Spin conditions in density-matrix bounds: HfH, (5e, 7o)

The bond length is set to 1.83 Å. H is the Coulomb Hamiltonian of 5 electrons in the 7 natural orbitals of a CASSCF/def2-SVP (core potential on Hf) solution, averaged equally over ²B₁ and ⁴B₂, with 4 inner orbitals (2 a₁, 1 b₁, 1 b₂) kept full. This finite model is defined by its integrals in double precision, and its lower bounds say nothing about the continuum.

Orbitals (C2v labels; main atomic weights):
1 (a₁): σ; H 1s 69%, Hf 5d 16%
2 (a₁): σ on Hf; Hf 6s 72%, Hf 5d 22%
3 (b₁): Hf 5dπ
4 (a₂): Hf 5dδ
5 (a₁): Hf 5d
6 (b₂): Hf 5dπ
7 (a₁): σ*; Hf 5d 32%, H 1s 22%, non-valence 35%

The determinant Φ with occupations |2210000⟩ and unpaired spins up lies at −47.9077 hartree. E is H's lowest doublet eigenvalue, in millihartree (mEh) from there, and −E will be called the correlation energy. How much does each way of imposing the spin tighten the lower bound, and can the bounds order the doublet and the quartet of this H?

Energy bounds are rounded outwards (lower ones down, upper ones up). The gaps and percentages that follow come from the printed numbers.

⟨H⟩ is linear in the one- and two-electron density matrices (the moments), so its minimum under conditions that every state obeys is a lower bound, here certified in interval arithmetic. The minimizing moments are called the optimum. With annihilators a, occupations n = a†a and their total N, ⟨B†B⟩ ≥ 0 for any linear combination B of monomials aa (D), a†a† (Q) or a†a (G). For aaa (T1) or a†aa (T2), the three-electron terms cancel in ⟨B†B + BB†⟩ ≥ 0. T2′ is ⟨B†B + CC†⟩ ≥ 0, where C is of type a†aa and B adds single annihilators to it.

Full CI (120 ²B₁ functions) gives a state Ψ with the leading weights |2210000⟩ 0.817, |2101010⟩ 0.052, |2110100⟩ 0.048, |2010200⟩ 0.033, |2012000⟩ 0.021, |0210002⟩ 0.0072 and occupations 1.973, 1.761, 0.942, 0.101, 0.125, 0.074, 0.024. Another doublet lies only about 4.3 mEh higher, so an optimum may resemble a mixture of states more than Ψ. Ψ proves E ≤ −36.726 and is numerically exact, so a lower bound's gap to that is its own slack. The lowest quartet (⁴B₂, led by |2111000⟩ 0.820, |2100110⟩ 0.160) is at most −20.751 and the lowest sextet (⁶A₁, led by |1111010⟩ 0.931, |0111011⟩ 0.041) is at most 149.9.

With only ⟨X(N − 5)⟩ = 0, for X = 1 or a†a, every spin is admitted. ⟨X(S_z − 1/2)⟩ = 0 admits every S ≥ 1/2. ⟨S²⟩ = 3/4 can also be put on spin-averaged moments. One can also fix ⟨S²⟩ together with any S_z of the doublet. In the top component, S_z = 1/2, which is Ψ's and has 3 ↑ and 2 ↓ electrons, ⟨S₋S₊⟩ = 3/4 − 1/2×3/2 = 0, so ⟨XS₊⟩ = 0 as well.

Lower bounds on E, with gaps over the correlation energy:
imposed | moments | DQG | DQG+T1 | DQG+T1+T2′ | seconds | ⟨S²⟩ at DQG
no spin | 215 | −42.74 (16%) | −41.00 (12%) | −37.774 (2.9%) | 0.06/0.1/0.6 | 0.76
S², averaged | 215 | −42.74 (16%) | −40.99 (12%) | −37.285 (1.5%) | 0.06/0.1/0.6 | 0.75
S_z = 1/2 alone | 513 | −40.11 (9.2%) | −38.646 (5.2%) | −36.849 (0.33%) | 0.2/0.4/2.5 | 0.87
S², S_z = 1/2, S₊ | 513 | −39.54 (7.7%) | −38.285 (4.2%) | −36.798 (0.20%) | 0.2/0.4/2.6 | 0.75

The top component closes 53% of the averaged DQG gap.

With S_z = 1/2 alone, the DQG optimum breaks ⟨XS₊⟩ = 0 for X = a†₃↓a₃↑.
term of XS₊ | Ψ | that optimum
a†₁↑a†₃↓a₃↑a₁↓ | −0.001 | −0.002
a†₂↑a†₃↓a₃↑a₂↓ | −0.005 | 0.007
n₃↓ − n₃↑n₃↓ | 0.030 | 0.034
a†₃↓a†₄↑a₄↓a₃↑ | 0.000 | 0.007
a†₃↓a†₅↑a₅↓a₃↑ | −0.024 | −0.009
a†₃↓a†₆↑a₆↓a₃↑ | 0.000 | −0.001
a†₃↓a†₇↑a₇↓a₃↑ | 0.000 | 0.001
sum | 0.000 | 0.037

Even in the top component, the DQG optimum violates T1, for example on orbitals 1 [σ], 3 [Hf 5dπ] and 7 [σ*]. For B = a₇↓a₃↑a₁↓ (braces are anticommutators), {B†, B} = n₁↓n₃↑n₇↓ + (1−n₁↓)(1−n₃↑)(1−n₇↓) = 1 − n₁↓ − n₃↑ − n₇↓ + n₁↓n₃↑ + n₁↓n₇↓ + n₃↑n₇↓ has the mean 0.003 in Ψ, but −0.007 in that optimum. Alone, this inequality gives E ≥ −39.49, closing 1.8% of the gap.

There too, the DQG optimum violates T2, for example on orbitals 1 [σ], 4 [Hf 5dδ] and 7 [σ*]. For B = a†₄↑a₇↓a₁↓, {B†, B} = n₁↓(1−n₄↑)n₇↓ + (1−n₁↓)n₄↑(1−n₇↓) = n₄↑ − n₁↓n₄↑ + n₁↓n₇↓ − n₄↑n₇↓ has the mean 0.002 in Ψ, but −0.008 in that optimum. Alone, this inequality gives E ≥ −39.47, closing 2.5% of the gap.

With averaged moments, the DQG optimum violates T1, for example on orbitals 2 [σ on Hf], 4 [Hf 5dδ], 5 [Hf 5d] and 6 [Hf 5dπ]. Take B₁ = a₆↓a₆↑a₅↑, B₂ = a₅↑a₄↓a₄↑ and B₃ = a₅↑a₂↓a₂↑.
rounded mean of | averaged Ψ | DQG
{B₁†, B₁} = n₅↑n₆↑n₆↓ + (1−n₅↑)(1−n₆↑)(1−n₆↓) = 1 − n₅↑ − n₆↑ − n₆↓ + n₅↑n₆↑ + n₅↑n₆↓ + n₆↑n₆↓ | 0.874 | 0.878
{B₂†, B₂} = n₄↑n₄↓n₅↑ + (1−n₄↑)(1−n₄↓)(1−n₅↑) | 0.861 | 0.695
{B₃†, B₃} = n₂↑n₂↓n₅↑ + (1−n₂↑)(1−n₂↓)(1−n₅↑) | 0.032 | 0.035
{B₁†, B₂} = [n₅↑ + (1−n₅↑)]a†₆↑a†₆↓a₄↓a₄↑ = a†₆↑a†₆↓a₄↓a₄↑ | 0.013 | 0.020
{B₁†, B₃} = [n₅↑ + (1−n₅↑)]a†₆↑a†₆↓a₂↓a₂↑ = a†₆↑a†₆↓a₂↓a₂↑ | −0.077 | −0.109
{B₂†, B₃} = [n₅↑ + (1−n₅↑)]a†₄↑a†₄↓a₂↓a₂↑ = a†₄↑a†₄↓a₂↓a₂↑ | −0.132 | −0.156
For B = B₁ + B₂ + 6B₃, the last column gives ⟨B†B + BB†⟩ = 0.878 + 0.695 + 36×0.035 + 2×0.020 − 12×0.109 − 12×0.156 = −0.307, against 0.405 in the averaged Ψ.

The quartet is bounded with averaged moments and ⟨S²⟩ = 15/4. With the top component's bounds and the two trial energies, that encloses its height above the doublet.
conditions | quartet ≥ | at least | at most
DQG | −24.48 | −24.48 − (−36.726) = 12.246 | −20.751 − (−39.54) = 18.789
DQG+T1 | −22.661 | −22.661 − (−36.726) = 14.065 | −20.751 − (−38.285) = 17.534
DQG+T1+T2′ | −21.042 | −21.042 − (−36.726) = 15.684 | −20.751 − (−36.798) = 16.047
DQG proves that the doublet is the lower of the two in these orbitals, and the last rung pins the splitting to a width of 0.363, or 2.3% of the trial energies' difference.